Sturmian bounds for He₃H₂⁷⁺ as an evenly spaced chain

Nuclei 1–5, of charges 1, 2, 2, 2, 1, are fixed on the z axis at 0, 1.5, 3, 4.5 and 6. An electron in ℝ³, at distances r₁, …, r₅ from them, has H = −½Δ − 1/r₁ − 2/r₂ − 2/r₃ − 2/r₄ − 1/r₅ in atomic units. We enclose its ground energy E.

Bounds are rounded outwards (lower ones down, upper ones up), and the ratios Mv/v up for E's lower bound and down for its upper one. Gaps and percentages of −E come from the printed bounds.

The point group D∞h makes the sites within {1,5} and {2,4} equivalent. The table gives the distances Rᵢⱼ, the potential of the other charges Zⱼ, and ⟨H⟩ (rounded up) in each nucleus's own 1s orbital. Distances, overlaps and matrices are shown rounded, but used unrounded.
site | to 1 | to 2 | to 3 | to 4 | to 5 | Σ Zⱼ/Rᵢⱼ | 1s energy
1 | 0 | 1.5 | 3 | 4.5 | 6 | 2.61 | −2.93
2 | 1.5 | 0 | 1.5 | 3 | 4.5 | 2.89 | −4.86
3 | 3 | 1.5 | 0 | 1.5 | 3 | 3.33 | −5.30
Site 3 gives E ≤ −5.30, and merging all 8 units of charge gives E ≥ −32.

In the inner product of −½Δ + k²/2, k/rᵢ = Σₙ Pᵢₙ/n, where Pᵢₙ projects on the n² Sturmians of shell n about site i (hydrogen orbitals, all with exponent k). So H ≥ −k²/2 exactly when K = Σ ZᵢPᵢₙ/n is at most k (Birman–Schwinger). Past shell N, replacing 1/n by 1/(N+1) raises K and gives a lower bound on E, while replacing it by 0 gives an upper bound. As Σₙ Pᵢₙ = 1, either leaves a finite matrix.

For N = 1, K ≤ 4 + ½Σ ZᵢPᵢ₁, and that sum's nonzero eigenvalues are those of Mᵢⱼ = S(Rᵢⱼ)Zⱼ, with the overlap S(R) = (1+kR)e^(−kR). For a positive v, the top one lies between the least and greatest (Mv)ᵢ/vᵢ (Collatz–Wielandt). At k = 5.1, S(1.5) = 0.0041 and the rest are under 0.0005. With v = 1 the greatest ratio is 2.017. So K ≤ 4 + 2.017/2 ≤ 5.1, and E ≥ −13.005.
For the upper bound, K ≥ Σ ZᵢPᵢ₁. At k = 2.35, S(1.5) = 0.133, S(3) = 0.0070 and the rest are under 0.0005. Here are M, with its columns summed over equivalent sites, and a v:
M | 1,5 | 2,4 | 3 | v | Mv/v
1 | 1.000 | 0.267 | 0.014 | 0 | –
2 | 0.134 | 2.014 | 0.267 | 2 | 2.413
3 | 0.014 | 0.533 | 2 | 3 | 2.355
So K reaches 2.355 ≥ 2.35, and E ≤ −2.76125.

More shells, with k tuned, give these bounds in interval arithmetic. Only functions invariant under D∞h are needed, as the ground state is positive.
N | functions | tail 8/(N+1) | lower | upper | gap/(−E) | time
1 | 3 | 4 | −12.6 | −2.8 | 179% | 20 ms
2 | 8 | 8/3 | −8.15 | −3.44 | 86% | 20 ms
3 | 16 | 2 | −6.59 | −4.17 | 44% | 20 ms
4 | 26 | 8/5 | −6.01 | −4.67 | 24% | 20 ms
6 | 54 | 8/7 | −5.65 | −5.17 | 8.7% | 20 ms
8 | 92 | 8/9 | −5.56 | −5.37 | 3.5% | 40 ms
12 | 198 | 8/13 | −5.515 | −5.460 | 1.0% | 0.1 s
16 | 344 | 8/17 | −5.504 | −5.479 | 0.46% | 0.2 s
20 | 530 | 8/21 | −5.500 | −5.486 | 0.26% | 0.3 s
From N = 12 to 20 the gap falls like N^−2.7. The upper bound passes site 3's −5.30 by N = 8. An uncertified Ritz calculation in 242 Gaussians gives −5.495.

A cut only misprices the weight beyond it. Here, uncertified, are the N = 20 trial state's weights ⟨Pᵢₙ⟩ in percent, the Gaussians' ⟨1/rᵢ⟩ = −∂E/∂Zᵢ, and the same derivative of the N = 2 lower bound.
site | n=1 | 2 | 3 | 4 | 5 | 6 | 7 | 8 | 9 | n>9 | ⟨1/rᵢ⟩ | at N=2
1 | 0.1 | 0.8 | 3.9 | 9.7 | 14.6 | 17.2 | 17.4 | 12.2 | 6.7 | 17.4 | 0.358 | 1.28
2 | 13.3 | 12.2 | 20.8 | 23.9 | 13.7 | 5.5 | 2.9 | 1.7 | 1.2 | 4.8 | 0.831 | 1.92
3 | 60.6 | 19.5 | 9.8 | 4.8 | 2.7 | 0.3 | 0.8 | 0.4 | 0.1 | 1.0 | 1.70 | 2.63
So ⟨−½Δ⟩ ≈ −5.495 + 2×0.358 + 4×0.831 + 2×1.70 ≈ 1.9. Cutting only some sites from 20 shells to 2 drops the lower bound from −5.500 to −6.450 for {2,4} (17% of −E), −6.423 for {1,5} (17%) and −5.611 for {3} (2.0%).

Multiplying every length by t, at N = 20, with the nuclear repulsion U ≥ 11.72/t:
t | E | gap/(−E) | E + U at least
0.25 | [−13.1244, −13.1214] | 0.023% | 33.7
0.5 | [−8.6387, −8.6333] | 0.063% | 14.8
0.75 | [−6.6373, −6.6287] | 0.13% | 8.98
1 | [−5.500, −5.486] | 0.26% | 6.22
1.25 | [−4.777, −4.756] | 0.44% | 4.59
1.5 | [−4.288, −4.258] | 0.70% | 3.52
2 | [−3.698, −3.645] | 1.5% | 2.16
E rises with t (Lieb–Simon), so each row's lower bound holds out to the next, starting from −32 at t = 0. That keeps E + U above He⁺'s −2 for all t ≤ 2.